A sum of squares for two coupled anharmonic coordinates

(a) A particle in two dimensions has H = −∇² + V with V = 2x⁴ + x²y² + y⁴/2 + x² − xy + 9y² (ħ²/2m = 1). E₀ is its lowest energy. Enclose E₀ between a sum of squares and a Gaussian.
(b) As in (a), with V = 2x⁴ + x²y² + y⁴/2 + x² − 4xy + 9y².
(c) As in (a), with V = 2x⁴ + x²y² + y⁴/2 + x² − 9xy + 9y².

Bounds are rounded outwards (lower ones down, upper ones up). Gaps and percentages come from the rounded numbers as printed.

(a) For any real vector field W, H = ΣAᵢ†Aᵢ + U with Aᵢ = ∂ᵢ + Wᵢ and U = V + div W − |W|². So E₀ ≥ min U.

W = (2x, 2y) has div W = 4 and |W|² = 4x² + 4y², so
  U = 2x⁴ + x²y² + y⁴/2 − 3x² − xy + 5y² + 4
    = 2(x² − y²/4 − 3/4)² + (3/8)(y² + 1/3)² + 2(xy − 1/4)² + 4y² + 65/24
and E₀ ≥ 65/24 > 2.708.

W = (3x/2, 3y) has div W = 9/2 and |W|² = 9x²/4 + 9y², so
  U = 2x⁴ + x²y² + y⁴/2 − 5x²/4 − xy + 9/2
    = 2(x² + y²/12 − 19/48)² + (35/72)(y² − 29/140)² + (2/3)(xy − 1/4)² + (1/3)(x − y)² + 4619/1120
and E₀ ≥ 4619/1120 > 4.124.

W = (8x/5 − y/10, 31y/10 − x/10) has div W = 47/10 and |W|² = 257x²/100 − 47xy/50 + 481y²/50, so
  U = 2x⁴ + x²y² + y⁴/2 − 157x²/100 − 3xy/50 − 31y²/50 + 47/10
    = 2(x² + y²/5 − 157/400)² + (21/50)(y² − 51/140)² + (1/5)(xy − 3/20)² + 97029/22400
and E₀ ≥ 97029/22400 > 4.331.

Upper bound. Let ψ² be Gaussian with covariance C = [[α, κ], [κ, β]] and mean 0, so that its kinetic energy is tr C⁻¹/4. Here ⟨V⟩ = 6α² + αβ + 2κ² + 3β²/2 + α − κ + 9β. With α = 1/4, β = 1/6 and κ = 1/100, E₀ ≤ (1250/1247 + 1875/1247) + (3/8 + 157/3750 + 1/24 + 1/4 − 1/100 + 3/2) < 4.705.

So 4.331 ≤ E₀ ≤ 4.705, a gap of 8.0% of the zero-point energy. Numerically (uncertified) E₀ ≈ 4.6849. On the same scale the lower bounds 2.708, 4.124 and 4.331 miss it by 42%, 12% and 7.6%, and the upper by 0.43%.

(b) W = (3x/2, 3y/2) has div W = 3 and |W|² = 9x²/4 + 9y²/4, so
  U = 2x⁴ + x²y² + y⁴/2 − 5x²/4 − 4xy + 27y²/4 + 3
    = 2(x² − y²/8 − 7/16)² + (15/32)(y² + 1/30)² + (3/2)(xy − 1/6)² + (1/2)(x − 7y/2)² + 3y²/8 + 103/40
and E₀ ≥ 103/40 = 2.575.

W = (x, 5y/2) has div W = 7/2 and |W|² = x² + 25y²/4, so
  U = 2x⁴ + x²y² + y⁴/2 − 4xy + 11y²/4 + 7/2
    = 2(x² − 3/8)² + (1/2)(y² − 1/4)² + x²y² + (3/2)(x − 4y/3)² + y²/3 + 51/16
and E₀ ≥ 51/16 > 3.187.

W = (3x/2 − 7y/16, 49y/16 − 7x/16) has div W = 73/16 and |W|² = 625x²/256 − 511xy/128 + 1225y²/128, so
  U = 2x⁴ + x²y² + y⁴/2 − 369x²/256 − xy/128 − 73y²/128 + 73/16
    = 2(x² + 5y²/24 − 369/1024)² + (119/288)(y² − 711/2176)² + (1/6)(xy − 3/128)² + 148267/34816
and E₀ ≥ 148267/34816 > 4.258.

Upper bound. Here ⟨V⟩ = 6α² + αβ + 2κ² + 3β²/2 + α − 4κ + 9β. With α = 1/4, β = 1/6 and κ = 1/30, E₀ ≤ (75/73 + 225/146) + (3/8 + 79/1800 + 1/24 + 1/4 − 2/15 + 3/2) < 4.646.

So 4.258 ≤ E₀ ≤ 4.646, a gap of 8.4% of the zero-point energy. Numerically (uncertified) E₀ ≈ 4.6251. On the same scale the lower bounds 2.575, 3.187 and 4.258 miss it by 44%, 31% and 7.9%, and the upper by 0.45%.

(c) W = (x, y) has div W = 2 and |W|² = x² + y², so
  U = 2x⁴ + x²y² + y⁴/2 − 9xy + 8y² + 2
    = 2(x² − 1/2)² + y⁴/2 + (xy − 1/2)² + 2(x − 2y)² + 5/4
and E₀ ≥ 5/4 = 1.25.

W = (3x/2 − y, 35y/12 − x) has div W = 53/12 and |W|² = 13x²/4 − 53xy/6 + 1369y²/144, so
  U = 2x⁴ + x²y² + y⁴/2 − 9x²/4 − xy/6 − 73y²/144 + 53/12
    = 2(x² + y²/8 − 9/16)² + (15/32)(y² − 13/54)² + (1/2)(xy − 1/6)² + 1819/486
and E₀ ≥ 1819/486 > 3.74.

Upper bound. Here ⟨V⟩ = 6α² + αβ + 2κ² + 3β²/2 + α − 9κ + 9β. With α = 3/10, β = 1/5 and κ = 1/10, E₀ ≤ (1 + 3/2) + (27/50 + 2/25 + 3/50 + 3/10 − 9/10 + 9/5) = 219/50 = 4.38.

So 3.74 ≤ E₀ ≤ 4.38, a gap of 14% of the zero-point energy (4.50). Numerically (uncertified) E₀ ≈ 4.329. On the same scale the lower bounds 1.25 and 3.74 miss it by 68% and 13%, and the upper by 1.1%.